A two-dimensional donor in a three-quarter disc: Temple and Lehmann bounds

In effective atomic units, H = −½∇² − 1/r acts in the 2D continuum region r < 4, 0 < φ < 3π/2, with ψ = 0 at r = 4 and ψ = 0 on the flat part of the boundary. The wave function is regular at r = 0. Enclose E, the lowest level with the angular factor sin(2φ/3). Levels are counted within that sector.

Bounds, including intermediate ones, are rounded outwards (lower ones down, upper ones up). Gaps and percentages come from the printed numbers.

If E < ρ ≤ E₂, the second level, then (H − E)(H − ρ) ≥ 0. That gives Temple's E ≥ ⟨H⟩ − variance/(ρ − ⟨H⟩) whenever ⟨H⟩ < ρ. Removing the wall at r = 4 lowers every level, to the Coulomb level n = 2/3 + 3/2 = 13/6, so E₂ ≥ −1²/(2·(13/6)²) ≥ −0.1066. A share 0.53 of the kinetic energy holds −1/r above its level n = 7/6, −(18/49)/0.53. The other 0.47 sees the empty cavity, whose second level exceeds 1.332, so E₂ ≥ 0.47·1.332 − (18/49)/0.53 ≥ −0.06707. The tangent 1/r ≤ (2/9)/r² + 9/8 turns the empty cavity's Bessel order 2/3 into 0. That function's second positive zero exceeds 5.52, so E₂ ≥ 5.52²/32 − 9/8 = −0.1728. For a higher floor, a polynomial with one node whose local energy Hψ/ψ is proved to exceed 0.57 shows that E₂ does too. Take ρ = 0.57.

The angular factor is an eigenfunction of the angular Laplacian with eigenvalue −4/9. Put r = 4x and write the radial function as r^(2/3) f(x). On 0 < x < 1,
  Hf = [−3x f″ − 7f′ − 24f]/(96x).
The measure is x^(7/3) dx, and f needs f(1) = 0. The first three basis functions are
  f₁ = 1 − x,  Hf₁ = −(17/96)/x + 1/4
  f₂ = x − x²,  Hf₂ = −(7/96)/x − 1/24 + (1/4)x
  f₃ = x² − x³,  Hf₃ = −5/24 + (5/32)x + (1/4)x²
i, j | ⟨fᵢ, fⱼ⟩ | ⟨fᵢ, Hfⱼ⟩ | ⟨Hfᵢ, Hfⱼ⟩
1, 1 | 27/1040 | −159/29120 | 1859/430080
1, 2 | 27/1976 | −3/2080 | 17057/5591040
2, 2 | 27/3344 | 87/158080 | 493/159744
1, 3 | 27/3344 | −33/126464 | 1343/559104
2, 3 | 27/5225 | 1383/1391104 | 1217/379392
3, 3 | 27/7700 | 861/668800 | 521021/133545984

Alone, f₁ has ⟨H⟩ = −53/252 ≈ −0.210 and variance 0.1223. Subtracting 0.1223/0.78 ≈ 0.157 gives E ≥ −0.367.
The 2×2 secular equation 272160ε² − 114228ε − 60401 = 0 has roots −0.30586 and 0.72558 (rounded up), so E ≤ −0.30586. Lehmann's vector, which maximizes the Temple bound, is near
  f = 2f₁ − f₂ = 2 − 3x + x²,
  Hf = −(9/32)/x + 13/24 − (1/4)x,
with ⟨H⟩ = −62975/232344 ≈ −0.2710 and variance 0.06926. Subtracting 0.06926/0.841 ≈ 0.0824 gives E ≥ −0.3534.
The 3×3 secular equation ε³ − 2.76091ε² + 0.433928ε + 0.470030 ≈ 0 has roots −0.32619, 0.57319 and 2.5140 (rounded up), so E ≤ −0.32619. Lehmann's vector is near
  f = 9f₁ − 22f₂ + 12f₃ = 9 − 31x + 34x² − 12x³,
  Hf = (1/96)/x + 2/3 − (29/8)x + 3x²,
with ⟨H⟩ = −3313/610542 ≈ −0.005 and variance 0.1884. Subtracting 0.1884/0.575 ≈ 0.328 gives E ≥ −0.333.

More polynomials close the gap, which is given relative to Δ = E₂ − E ≈ 0.899:
functions | Ritz upper | Temple with Ritz's vector | Lehmann lower | gap/Δ | seconds
1 | −0.21 | −0.37 | −0.37 | 0.18 | 0.001
2 | −0.305 | −0.393 | −0.354 | 0.055 | 0.002
3 | −0.3261 | −0.3445 | −0.3322 | 0.0068 | 0.003
4 | −0.32799 | −0.32965 | −0.32818 | 2.1e-4 | 0.005
6 | −0.3280865 | −0.3280888 | −0.3280877 | 1.3e-6 | 0.007
8 | −0.32808655320 | −0.32808655388 | −0.32808655349 | 3.2e-10 | 0.01

The lower bound that each floor gives, with three functions:
floor | ρ | Lehmann
free atom | −0.1066 | −0.39138
shared kinetic energy | −0.06707 | −0.38128
inverse-square tangent | −0.1728 | −0.41997
local energy | 0.57 | −0.33216
At ρ = 0.57, raising the lower bound from −0.3322 to −0.32808655349 closes 67% of the 3-function gap.

The sector's lowest level of H + gr² is concave in g, with slope ⟨r²⟩. Local-energy bounds put it above −0.325137 at g = 0.001, above −0.331051 at g = −0.001 and below −0.328086 at g = 0. The two chords give 2.949 ≤ ⟨r²⟩ ≤ 2.965.